Ising model on the oblique lattice, with J₁, J₂, J₃, J₄, J₅′ and J₇

The infinite oblique lattice consists of the integer points (x, y), with metric R² = 3x² + 2xy + 4y². Each site has a spin σ = ±1, and H = Σ J σᵢσⱼ, counting each pair once, with couplings labelled by symmetry class.

class | R² | example | pairs per site
1 | 3 | (0,0) to (1,0) | 1
2 | 4 | (0,0) to (0,1) | 1
3 | 5 | (1,0) to (0,1) | 1
4 | 9 | (0,0) to (1,1) | 1
5′ | 12 | (0,0) to (2,0), a site at its midpoint | 1
7 | 16 | (0,0) to (0,2) | 1

Bound the ground-state energy per site, E₀, for (J₁, J₂, J₃, J₄, J₅′, J₇) = (5, −4, −3, 2, 1, 1), (12, 3, 2, 4, −1, 2), (10, 5, 4, 3, 6, 1), (6, −3, 2, −1, 1, 1) and (−8, −7, 6, 5, −1, 3).

With spatial averages C = ⟨σᵢσⱼ⟩, the energy per site is E = J₁C₁ + J₂C₂ + J₃C₃ + J₄C₄ + J₅′C₅′ + J₇C₇. An inequality that holds in every state of a small cluster can be averaged over all the cluster's symmetry images. That makes it a linear constraint on these moments in any configuration, periodic or not. Below, a, b, c, … are the values on a cluster's sites, in order, and brackets give the classes of their pairs. Each step adds a constraint that the last optimum violates, and minimizes E again. The steps were picked from a wider search, with the final certificate known.

For (5, −4, −3, 2, 1, 1), E = 5C₁ − 4C₂ − 3C₃ + 2C₄ + C₅′ + C₇. Term by term, E ≥ −16 at the moments (C₁, C₂, C₃, C₄, C₅′, C₇) = (−1, 1, 1, −1, −1, −1).
On the triangle a (0,0), b (1,0), c (0,1) [ab in class 1; ac in 2; bc in 3], ⟨(a+b−c)²⟩ = 3 + 2C₁ − 2C₂ − 2C₃ ≥ 1, as the sum is odd, so L₁ = 1 + C₁ − C₂ − C₃ ≥ 0. It was −2 at the last optimum; now linear programming gives E ≥ −10 at (−1, 1, −1, −1, −1, −1).
On the triangle a (0,0), b (1,1), c (0,2) [bc in 3; ab in 4; ac in 7], (a+b+c)² ≥ 1 gives L₂ = 1 + C₃ + C₄ + C₇ ≥ 0. It was −2; now E ≥ −8 at (−1, 1, −1, −1, −1, 1).
On (0,0), (2,0), (1,1) [bc in 3; ac in 4; ab in 5′], (a+b+c)² ≥ 1 gives L₃ = 1 + C₃ + C₄ + C₅′ ≥ 0. It was −2, but (−1, −1, 1, −1, −1, −1) still reaches −8.
On (0,0), (1,0), (1,1) [ab in 1; bc in 2; ac in 4], (a+b+c)² ≥ 1 gives L₄ = 1 + C₁ + C₂ + C₄ ≥ 0. It was −2; now E ≥ −7 at (−1, 0, 0, 0, −1, −1).
The certificate is E + 7 = (9/2)L₁ + L₂ + (1/2)L₃ + (1/2)L₄ + (1/2)(1 + C₅′), in which no term is negative. From above, a search of periodic cells suggests σ = −1 only where x + y ≡ 0, 1 mod 4 (4-site cell). Per cell 2 of 4, 2 of 4, 0 of 4, 4 of 4, 4 of 4 and 4 of 4 pairs are antiparallel, and the moments are (0, 0, 1, −1, −1, −1), so E₀ = −7.
Relative to the ordering energy (a uniformly random configuration’s energy minus this one’s), 7, the gap went 129%, 43%, 14%, 14%, 0, and dropping one constraint reopens it to 129% (L₁), 14% (L₂), 14% (L₃) or 14% (L₄). The simpler choice of σ = −1 only where x ≡ 0 mod 2 (2-site cell) has moments (−1, 1, −1, −1, 1, 1), so the certificate's nonzero term is 1 + C₅′ = 2, and it lies (1/2)·2 = 1 above the lower bound.

For (12, 3, 2, 4, −1, 2), E = 12C₁ + 3C₂ + 2C₃ + 4C₄ − C₅′ + 2C₇. With L₁ to L₄, E ≥ −16 at (−1, −1, −1, 1, 1, −1).
On the sites of L₁, (a+b+c)² ≥ 1 gives L₅ = 1 + C₁ + C₂ + C₃ ≥ 0. It was −2; now E ≥ −15 at (−1, 0, 0, 0, 1, −1).
The certificate is E + 15 = (3/2)L₂ + (5/2)L₄ + (1/2)L₅ + 9(1 + C₁) + (1 − C₅′) + (1/2)(1 + C₇). Take σ = −1 only where 2x + y ≡ 0, 1 mod 4 (4-site cell). Per cell 4 of 4, 2 of 4, 2 of 4, 2 of 4, 0 of 4 and 4 of 4 pairs are antiparallel, which matches the optimum, so E₀ = −15.
Relative to the ordering energy, 15, the gap went 6.7%, 0, and dropping one constraint reopens it to 20% (L₂), 33% (L₄) or 6.7% (L₅). For general couplings the multipliers are (J₃ + J₄ − J₂)/2 on L₂, (J₂ − J₃ + J₄)/2 on L₄, (J₂ + J₃ − J₄)/2 on L₅, J₁ − J₂ on (1 + C₁), −J₅′ on (1 − C₅′) and (J₂ − J₃ − J₄ + 2J₇)/2 on (1 + C₇). Varying J₅′ alone, the proof holds for J₅′ ≤ 0.

For (10, 5, 4, 3, 6, 1), E = 10C₁ + 5C₂ + 4C₃ + 3C₄ + 6C₅′ + C₇. With L₁ to L₅, E ≥ −17 at (−1, 0, 0, 0, −1, −1).
On (0,0), (1,0), (2,0) [ab, bc in 1; ac in 5′], (a+b+c)² ≥ 1 gives L₆ = 1 + 2C₁ + C₅′ ≥ 0. It was −2; now E ≥ −12 at (0, −1, 0, 0, −1, −1).
On (0,0), (0,1), (0,2) [ab, bc in 2; ac in 7], (a+b+c)² ≥ 1 gives L₇ = 1 + 2C₂ + C₇ ≥ 0. It was −2; now E ≥ −10 at (0, −1, 0, 0, −1, 1).
The certificate is E + 10 = 2L₃ + L₄ + 2L₅ + (7/2)L₆ + L₇ + (1/2)(1 + C₅′). Take σ = −1 only where x + 2y ≡ 0, 1 mod 4 (4-site cell). Per cell 2 of 4, 4 of 4, 2 of 4, 2 of 4, 4 of 4 and 0 of 4 pairs are antiparallel, which matches the optimum, so E₀ = −10.
Relative to the ordering energy, 10, the gap went 70%, 20%, 0, and dropping one constraint reopens it to 20% (L₃), 10% (L₄), 23% (L₅), 70% (L₆) or 20% (L₇). As C₃ = (1/2)L₃ − (1/2)L₄ + (1/2)L₅ − (1/2)(1 + C₅′), any configuration within ε of E₀ has −ε ≤ C₃ ≤ (1/4)ε.

For (6, −3, 2, −1, 1, 1), E = 6C₁ − 3C₂ + 2C₃ − C₄ + C₅′ + C₇. With L₁ to L₇, E ≥ −12 at (−1, 1, −1, 1, 1, −1).
On the sites of L₇, (a−b+c)² ≥ 1 gives L₈ = 1 − 2C₂ + C₇ ≥ 0. It was −2; now E ≥ −10 at (−1, 1, −1, 1, 1, 1).
On the sites of L₄, (a+b−c)² ≥ 1 gives L₉ = 1 + C₁ − C₂ − C₄ ≥ 0. It was −2; now E ≥ −8 at (−1, 1, −1, −1, 1, 1).
The certificate is E + 8 = L₆ + L₈ + L₉ + 3(1 + C₁) + 2(1 + C₃). Take σ = −1 only where x ≡ 0 mod 2 (2-site cell). Per cell 2 of 2, 0 of 2, 2 of 2, 2 of 2, 0 of 2 and 0 of 2 pairs are antiparallel, which matches the optimum, so E₀ = −8.
Relative to the ordering energy, 8, the gap went 50%, 25%, 0, and dropping one constraint reopens it to 25% (L₉). Dropping just L₆ or L₈ costs nothing. For general couplings the multipliers are J₅′ on L₆, J₇ on L₈, −J₄ on L₉, J₁ + J₄ − 2J₅′ on (1 + C₁), J₄ − J₂ − 2J₇ on (1 − C₂) and J₃ on (1 + C₃). Varying J₅′ alone, the proof holds for 0 ≤ J₅′ ≤ 5/2. Above 5/2 the structure is beaten by σ = −1 only where x − y ≡ 0, 1 mod 4 (4-site cell), with moments (0, 0, −1, 1, −1, −1).

For (−8, −7, 6, 5, −1, 3), E = −8C₁ − 7C₂ + 6C₃ + 5C₄ − C₅′ + 3C₇. With L₁ to L₉, E ≥ −24 at (1, 1, −1, −1, 1, 1).
On the sites of L₁, (b+c−a)² ≥ 1 gives L₁₀ = 1 − C₁ − C₂ + C₃ ≥ 0. It was −2; now E ≥ −46/3 at (1, 1/3, 1/3, −1, 1, −1/3).
On the sites of L₄, (a−b+c)² ≥ 1 gives L₁₁ = 1 − C₁ − C₂ + C₄ ≥ 0. It was −4/3; now E ≥ −12 at (1, 0, 0, 0, 1, −1).
The certificate is E + 12 = (5/2)L₂ + (1/2)L₈ + (7/2)L₁₀ + (5/2)L₁₁ + 2(1 − C₁) + (1 − C₅′). Take σ = −1 only where y ≡ 0, 1 mod 4 (4-site cell). Per cell 0 of 4, 2 of 4, 2 of 4, 2 of 4, 0 of 4 and 4 of 4 pairs are antiparallel, which matches the optimum, so E₀ = −12.
Relative to the ordering energy, 12, the gap went 100%, 28%, 0, and dropping one constraint reopens it to 25% (L₂), 39% (L₁₀) or 28% (L₁₁). Dropping just L₈ costs nothing. As C₂ = (1/4)L₂ − (1/4)L₈ − (1/4)L₁₀ − (1/4)L₁₁ + (1/2)(1 − C₁), any configuration within ε of E₀ has −(1/2)ε ≤ C₂ ≤ (1/4)ε.

The searches whose results were kept took 0.5 s.